Moment bounds for a square of two-orbital ions with eight electrons

The cluster has eight orbitals and eight electrons, with model parameters in eV:
- ions A, B, C and D: orbitals a and b at ε = 0; U = 2, J = 0.3
Each atom has Σ εᵢnᵢ + U Σ nᵢ↑nᵢ↓, plus Kanamori's (U − 5J/2)nᵢnⱼ − 2J Sᵢ·Sⱼ + J(c†ᵢ↑c†ᵢ↓cⱼ↓cⱼ↑ + h.c.) for each pair of its orbitals. The hopping −t Σσ (c†ᵢσ cⱼσ + h.c.) has t = 0.4 for A(a)–B(a), B(a)–C(a), C(a)–D(a) and A(a)–D(a); t = 0.1 for A(b)–B(b), B(b)–C(b), C(b)–D(b) and A(b)–D(b).

E(S) is this finite model's lowest energy with total spin S, measured from 4.4 eV, the rounded minimum without hopping. Do high-degree operators on single atoms or bilinears between atoms give the better lower bound?

Bounds are rounded outwards (lower ones down, upper ones up, after a tiny safety margin that can shift even round values). Gaps and percentages come from the printed numbers.

Writing n(s) for n electrons with spin s, the interacting atoms have these lowest energies at and near their fillings:
- A, B, C and D: 1(1/2) at 0; 2(0) at 1.7; 2(1) at 1.1; 3(1/2) at 4.5

Without hopping, a lowest state has 2(1) on A, 2(1) on B, 2(1) on C and 2(1) on D, at 1.1 + 1.1 + 1.1 + 1.1. With it, numerical eigenvectors give E(0) ≤ −0.6549, E(1) ≤ −0.6198, E(2) ≤ −0.5436, E(3) ≤ −0.4062 and E(4) ≤ 0.0001. For certified lower bounds we minimize ⟨H⟩ over symmetric moments that make ⟨X†Y⟩ positive semidefinite for X and Y in one list for the whole cluster, in a state annihilated by Σnᵢ − 8 and by the total Sᶻ − S and S⁺. The list always has 1, c, c† and the bilinears within each atom.

One route adds the bilinears between atoms, which gives the D, Q and G conditions. The other makes each interacting atom's density matrix positive, and adds the spin-½ parts of its cubic operators c†cc and quintic ones c†c†ccc, with adjoints, in which just one orbital, a hopping one, appears an odd number of times. For example, with A's orbitals numbered in order, the commutator of c₁↑ with that atom's energy is 2n₁↓c₁↑ + 1.1n₂↑c₁↑ + 1.4n₂↓c₁↑ − 0.3S⁻₂c₁↓ + 0.3c†₁↓c₂↓c₂↑. Spin dressing adds Sᶻc↑ + S⁻c↓, with an ion's spin and another atom's hopping electron.

constraints | moments for each S | seconds | E(0) ≥ | E(1) ≥ | E(2) ≥ | gap/|E(0)|
atomic density matrices | 44, 85, 85 | 0.3 | −2.001 | −2.001 | −2.001 | 206%
those + cubic | 100, 197, 197 | 0.4 | −0.808 | −0.767 | −0.664 | 23%
those + cubic + quintic | 220, 437, 437 | 0.8 | −0.769 | −0.743 | −0.656 | 17%
DQG | 114, 260, 260 | 0.7 | −0.7271 | −0.6869 | −0.5863 | 11%
DQG + atomic density matrices | 117, 265, 265 | 0.9 | −0.7271 | −0.6869 | −0.5863 | 11%
both routes | 277, 585, 585 | 1.5 | −0.7109 | −0.6781 | −0.5854 | 8.6%
both + spin dressing | 365, 773, 773 | 3.1 | −0.6646 | −0.6368 | −0.5638 | 1.5%

For the singlet, which hopping takes down to −0.655 eV, the atomic route leaves 1.6 times the gap that DQG does. The trial states put the triplet 35.1 meV above the singlet, and the table proves at least 18.1 meV. These are some uncertified optimal moments for S = 0, each rounded on its own, where a hop is Σσ (c†c + h.c.).

mean of | first row | with cubic | DQG | last row | trial state, symmetrized
electrons in A(a) | 1.000 | 1.000 | 1.000 | 1.000 | 1.000
electrons in A(b) | 1.000 | 1.000 | 1.000 | 1.000 | 1.000
spin squared on A | 2.000 | 1.805 | 1.827 | 1.842 | 1.851
hop A(a)–B(a) | 1.000 | 0.757 | 0.692 | 0.681 | 0.671
hop A(b)–B(b) | 1.000 | 0.416 | 0.321 | 0.267 | 0.243
spin product of A and B | −1.226 | −0.728 | −1.319 | −1.353 | −1.365

Scaling every hopping changes the comparison as follows.

S | factor | E(S) ≤ | with cubic | gap | DQG | gap
0 | 0.25 | −0.0458 | −0.0601 | 31% | −0.0554 | 21%
0 | 0.5 | −0.1788 | −0.2304 | 29% | −0.2099 | 17%
0 | 2 | −2.0759 | −2.409 | 16% | −2.188 | 5.4%
0 | 4 | −5.5533 | −6.113 | 10% | −5.688 | 2.4%
1 | 0.25 | −0.0414 | −0.0543 | 31% | −0.0489 | 18%
1 | 0.5 | −0.1642 | −0.2133 | 30% | −0.1910 | 16%
1 | 2 | −2.0141 | −2.324 | 15% | −2.119 | 5.2%
1 | 4 | −5.4684 | −5.988 | 9.5% | −5.596 | 2.3%
2 | 0.25 | −0.0326 | −0.0389 | 19% | −0.0360 | 10%
2 | 0.5 | −0.1337 | −0.1641 | 23% | −0.1484 | 11%
2 | 2 | −1.8828 | −2.139 | 14% | −1.9385 | 3.0%
2 | 4 | −5.2943 | −5.622 | 6.2% | −5.3372 | 0.81%